Making a bootstrap see the offset charge of a Cooper-pair box with Josephson energy −0.5 cos φ − cos 3φ

An island has H = 4(n − g)² + V in units of e²/2C, with V = −0.5 cos φ − cos 3φ and offset charge g = 0.4. The phase has period 2π, and n = −i d/dφ counts Cooper pairs, with no cut-off. Bound the ground energy E₀.

Bounds, including those on the charging energy, ε and the shift, are rounded outwards (lower ones down, upper ones up). Gaps and percentages come from the printed numbers.

The charging energy is 4n² − 3.2n + 0.64. With u = exp(iφ), n − g has the same commutators as n, so squares alone can't prove more than the ground energy at g = 0. But charges are integers, which makes P = n(n − 1) nonnegative.

Subtracting
  2.6n(n − 1)
leaves the charging energy 1.4n² − 0.6n + 0.64, which is at least 0.5757 for all real n. Its offset can only raise the energy, so E₀ ≥ 0.5757 + min ε, where ε is the local energy of any exp F under 1.4n² + V. Take
  F = 0.32 cos φ + 0.07 cos 3φ
  ∂F = −0.32 sin φ − 0.21 sin 3φ
  ε = −0.10255 − 0.052 cos φ − 0.0224 cos 2φ − 0.118 cos 3φ + 0.09408 cos 4φ + 0.03087 cos 6φ
A sum of squares proves ε ≥ −0.25, so E₀ ≥ 0.3257. On the charge states −1, 0, 1, 3,
  H = [7.84, −0.25, 0, 0; −0.25, 0.64, −0.25, −0.5; 0, −0.25, 1.44, 0; 0, −0.5, 0, 27.04],
and the vector (0.03, 1, 0.28, 0.02) gives E₀ ≤ 0.5518.

Level L imposes ⟨O†O⟩ ≥ 0 on products of up to L of V's exponentials, or up to L − 1 and one charge, and ⟨O†PO⟩ ≥ 0 on products of up to L − 1. The duals are checked exactly. The gap is the distance to the best upper bound, relative to the shift E₀(g) − E₀(0) ≈ 0.590.

L | free moments | lower bound without P | with P | gap | seconds
1 | 9 | −0.10 | 0.33 | 0.36 | 0.02
2 | 26 | −0.0452 | 0.5425 | 0.0032 | 0.04
3 | 44 | −0.0451234 | 0.5443846 | 4.2×10⁻⁶ | 0.1

A trial state with |n| ≤ 30 gives E₀ ≤ 0.5443871. At g = 0, the last bound without P and a similar trial state put E₀(0) in [−0.0451234, −0.0451233], so the shift lies in [0.5895079, 0.5895105].

kept at level 2 (selected cases) | lower bound | part of the full gain
no P | −0.0452 | 0%
only ⟨P⟩ ≥ 0 | 0.4565 | 85.4%
everything | 0.5425 | 100%

The last optimum without P has ⟨n⟩ = g and ⟨n(n − 1)⟩ = −0.23, which no integer charge allows.

As the offset varies:

g | E₀, from level 2 and a trial state
0.1 | [−0.006546, −0.006460]
0.2 | [0.10866, 0.10883]
0.3 | [0.29705, 0.29746]
0.5 | [0.710, 0.727]